Bounds from concavity in the Hubbard model on the chain at n = 1/2

Spin-½ electrons move on an infinite one-dimensional lattice. The bonds are j–(j+1). Each site has two bonds.

  H = −Σ_bonds t T_ij + Σ_sites U d_i,

with T_ij = Σ_σ (c†_iσ c_jσ + h.c.), n_i = n_i↑ + n_i↓ and d_i = n_i↑ n_i↓. Here t = 1 and U = 4. There are n = 1/2 electrons per site, and e is the ground-state energy per site. What do energy bounds at other values of U prove about w = ⟨∂H/∂U⟩ per site, in any ground state at U = 4?

Bounds on e and w are rounded outwards (lower ones down, upper ones up), and a tiny safety margin can shift even round values. Gaps come from the printed numbers.

Here w = ⟨d_i⟩, averaged over equivalent terms. The ground state at U = 4 is a trial state at any other U, so e(U) ≤ e(4) + (U − 4)w. A lower bound at a larger U therefore limits w from below, and one at a smaller U from above.

Lower bounds come from Anderson's argument. In a symmetry-averaged state equivalent terms have equal means, so one cell of H − μ Σ n_i has the same mean as any cluster operator h with the same total coefficient for each type of term. That mean is at least the lowest level of h over all particle numbers. The coefficients are optimized on the sites 0 1 2 3, and then on 0 1 2 3 4 5 6 7, there with T_ij and S_i·S_j allowed on further pairs (S_i the spin at i), in 9 s a point. Upper bounds are from matrix-product states of bond dimension up to 56. The gap between the two is given relative to the energy that the upper bound gains over uncorrelated sites, filled at random so as to minimize just the on-site terms. These have energy 0.

At U = 4, with sites numbered from 1 as listed, the coefficients on four sites, at μ = −0.5, round to
  h = −0.5(T_12 + T_34)/2 − 0.5 T_23 + 0.68(d_1 + d_4)/2 + 3.32(d_2 + d_3)/2 − 0.02(n_1 + n_4)/2 + 0.52(n_2 + n_3)/2.
With 0, 1, 2, … electrons the lowest levels are about 0.00, −0.40, −0.605, −0.603, −0.45, 0.03, 0.62, 2.55, 5.00. The proved minimum gives e ≥ −0.6047 − 0.5 × 0.5 = −0.8547.

At U = 8, the coefficients on four sites, at μ = −0.17, round to
  h = −0.5(T_12 + T_34)/2 − 0.5 T_23 + 1.55(d_1 + d_4)/2 + 6.45(d_2 + d_3)/2 − 0.09(n_1 + n_4)/2 + 0.26(n_2 + n_3)/2.
The levels are about 0.00, −0.51, −0.717, −0.711, −0.39, 0.42, 1.30, 4.47, 8.34. The proved minimum gives e ≥ −0.7170 − 0.17 × 0.5 = −0.8020.

The table's other lower bounds, including all those on 8 sites, come from separate certificates that are not shown. Unless stated otherwise, what follows uses the better lower bound in each row.
U | lower bound, 4 sites | lower bound, 8 sites | upper bound | gap
0 | −1.0001 | −0.9239 | – | –
1 | −0.9464 | −0.8704 | – | –
2 | −0.9069 | −0.8314 | −0.8077 | 2.9%
3 | −0.8773 | −0.8026 | – | –
4 | −0.8547 | −0.7808 | −0.7577 | 3.0%
6 | −0.8229 | −0.7510 | – | –
8 | −0.8020 | −0.7320 | −0.7102 | 3.1%
12 | −0.7764 | −0.7095 | – | –
16 | −0.7616 | −0.6969 | – | –

The chords from U = 4 are:
  to 0: w ≤ (−0.7577 + 0.9239)/4 ≤ 0.042
  to 1: w ≤ (−0.7577 + 0.8704)/3 ≤ 0.038
  to 2: w ≤ (−0.7577 + 0.8314)/2 ≤ 0.037
  to 3: w ≤ (−0.7577 + 0.8026) ≤ 0.045
  to 6: w ≥ (−0.7510 + 0.7577)/2 ≥ 0.003
  to 8: w ≥ (−0.7320 + 0.7577)/4 ≥ 0.006
  to 12: w ≥ (−0.7095 + 0.7577)/8 ≥ 0.006
  to 16: w ≥ (−0.6969 + 0.7577)/12 ≥ 0.005
So 0.006 ≤ w ≤ 0.037, from U = 8 and 2. The trial state has 0.019 (uncertified). With four sites the range is −0.001 to 0.061. The short chord to 6 is not the best, and over so small a step the gap 0.0231 amounts to 0.012 in w.

At U = 2 the best chords go to 6 and 0: w ≥ (−0.7510 + 0.8077)/4 ≥ 0.014 and w ≤ (−0.8077 + 0.9239)/2 ≤ 0.059, against 0.033 in the trial state.
At U = 8 the best chords go to 16 and 4: w ≥ (−0.6969 + 0.7102)/8 ≥ 0.001 and w ≤ (−0.7102 + 0.7808)/4 ≤ 0.018, against 0.007 in the trial state.
These two ranges overlap, so they do not prove that w changes at all. Concavity also fills in the table: e(5) is at least the average of −0.7808 and −0.7510, so at least −0.7659, and at most −0.7577 + 1 × (0.037) ≤ −0.7207.